Freezing one spin at a time: a lower bound for a 12-site piece of the triangular lattice in the Hubbard model

The sites, with one orbital each, lie on a triangular grid:

   1   2   3   4
 5   6   7   8   9
      10
    11  12

The 20 nearest-neighbour bonds are 1–2–3–4, 5–6–7–8–9, 10–11–12, 1–5, 1–6, 2–6, 2–7, 3–7, 3–8, 4–8, 4–9, 6–10, 7–10 and 10–12. The Hamiltonian is H = −Σ tᵢⱼhᵢⱼ + U Σ nᵢ↑nᵢ↓, where hᵢⱼ = Σσ (c†ᵢσ cⱼσ + h.c.) hops along a bond. The hopping tᵢⱼ is −0.5 on 1–5, and −1 on the other bonds, with U = 1.

We bound E₀, the lowest energy of this finite lattice model with 12 electrons, from below using only 12×12 matrices.

Bounds are rounded outwards (lower ones down, upper ones up), unless marked “about”. Gaps and percentages come from the printed numbers.

The one-electron levels are −2.107, −1.947, −1.710, −1.069, −1, −0.851, −0.294, 0.111, 0.761, 1.860, 2.478 and 3.768, so 12 free electrons close a shell below a gap of 0.557. Minimizing the one-body part and the interaction separately gives about −17.37. From above, the best determinant found gives −14.2216 and a Lanczos vector of spin 0 over 853,776 determinants gives E₀ ≤ −14.3979, a correlation energy of 0.1763.

Every multiplet has a state with six electrons of each spin. Write H = H↑ + H↓, where H↑ has the up spins' one-body terms and half of the interaction. The down electrons don't move in H↑ (a Falicov–Kimball model), so its minimum is found by freezing them on six sites, raising those by 0.5, and filling the lowest six levels. H↓ has the same minimum. There are 924 patterns, in 672 symmetry classes, and all were bounded in interval arithmetic in 0.02 s. These are the lowest eight and the highest two. A bond is cut if just one of its ends holds a frozen electron.

frozen on | equivalent patterns | bonds cut | moving electrons there | energy ≥
{1, 3, 5, 7, 9, 11} | 2 | 14 | 2.14 | −7.5162
{1, 3, 5, 7, 9, 10} | 1 | 14 | 2.18 | −7.5152
{1, 2, 3, 5, 7, 9} | 1 | 10 | 2.24 | −7.5141
{1, 3, 5, 6, 7, 9} | 1 | 11 | 2.23 | −7.4986
{2, 3, 5, 7, 9, 10} | 1 | 13 | 2.24 | −7.4938
{2, 3, 5, 7, 9, 11} | 2 | 13 | 2.20 | −7.4934
{1, 3, 5, 9, 10, 11} | 2 | 13 | 2.18 | −7.4929
{1, 2, 3, 5, 9, 10} | 1 | 13 | 2.29 | −7.4868
{4, 7, 8, 10, 11, 12} | 1 | 8 | 3.31 | −6.9870
{4, 6, 8, 10, 11, 12} | 1 | 10 | 3.33 | −6.9608

With {1, 3, 5, 7, 9, 11} frozen, the filled levels are −1.988, −1.703, −1.492, −0.844, −0.786 and −0.703, and the next is 0.161. Before rounding, the filled levels add up to the table's first energy, so E₀ ≥ 2×(−7.5162) = −15.0324. That closes 79% of the distance from −17.37 to the upper bound and leaves 360% of the correlation energy.

Nothing yet makes the frozen and the moving electrons share one density, as the two spins do at Sᶻ = 0 in any multiplet. Adding Σ wᵢ(nᵢ↑ − nᵢ↓) to H↑ and subtracting it from H↓ leaves H unchanged, and keeps the halves mirror images. A moving electron now pays wᵢ and a frozen one −wᵢ. The table gives mean densities per spin and site for the pattern above, each rounded on its own, and tuned values of w, with w₁ = 0.

equivalent sites | frozen | moving | trial state | w
1 | 1 | 0.37 | 0.47 | 0
2 | 0 | 0.60 | 0.47 | 0.01
3 | 1 | 0.37 | 0.43 | 0
4 | 0 | 0.67 | 0.58 | 0.08
5 | 1 | 0.14 | 0.28 | −0.12
6 | 0 | 0.62 | 0.54 | 0.06
7 | 1 | 0.44 | 0.49 | 0.04
8 | 0 | 0.70 | 0.64 | 0.11
9 | 1 | 0.34 | 0.39 | −0.05
10 | 0 | 0.59 | 0.54 | 0.07
11, 12 | 1/2 | 0.58 | 0.58 | 0.1

lowest patterns now | bonds cut | filled levels' sum ≥ | Σw over the pattern | energy ≥
{2, 3, 7, 8, 10, 11} | 9 | −6.9160 | 0.33 | −7.2460
{1, 3, 4, 7, 8, 11} | 11 | −6.9137 | 0.33 | −7.2437
{2, 3, 6, 8, 10, 11} | 13 | −6.8931 | 0.35 | −7.2431
{2, 3, 4, 7, 8, 11} | 8 | −6.9025 | 0.34 | −7.2425
{2, 6, 7, 8, 10, 11} | 10 | −6.8525 | 0.39 | −7.2425
{2, 3, 6, 7, 8, 11} | 10 | −6.9221 | 0.32 | −7.2421

So E₀ ≥ 2×(−7.2460) = −14.4920, and the gap shrinks by 85%, to 53% of the correlation energy. For other U and electron numbers N the same steps give:

U | N | a lowest pattern at w = 0 | bonds cut | E₀ ≥ | with tuned w | E₀ ≤ (determinant)
−4 | 12 | {2, 4, 6, 8, 10, 11} | 14 | −34.040 | −33.487 | −31.411
0.5 | 12 | {1, 2, 3, 5, 7, 9} | 10 | −16.173 | −15.865 | −15.788
2 | 12 | {1, 3, 5, 7, 9, 11} | 14 | −13.069 | −12.363 | −11.181
4 | 12 | {1, 3, 5, 7, 9, 11} | 14 | −10.040 | −9.319 | −6.654
8 | 12 | {1, 3, 5, 7, 9, 11} | 14 | −6.426 | −5.978 | −3.478
16 | 12 | {1, 3, 5, 7, 9, 11} | 14 | −3.504 | −3.383 | −1.772
1 | 6 | {5, 11, 12} | 4 | −11.363 | −10.677 | −10.525
1 | 8 | {4, 5, 11, 12} | 7 | −13.271 | −12.633 | −12.354
1 | 10 | {1, 5, 9, 11, 12} | 7 | −14.305 | −13.976 | −13.553
1 | 14 | {1, 2, 6, 7, 9, 10, 11} | 9 | −14.244 | −14.099 | −13.846
1 | 16 | {1, 3, 4, 6, 7, 9, 10, 11} | 12 | −12.647 | −12.582 | −12.393
1 | 18 | {2, 3, 4, 6, 7, 8, 10, 11, 12} | 5 | −9.809 | −9.498 | −9.403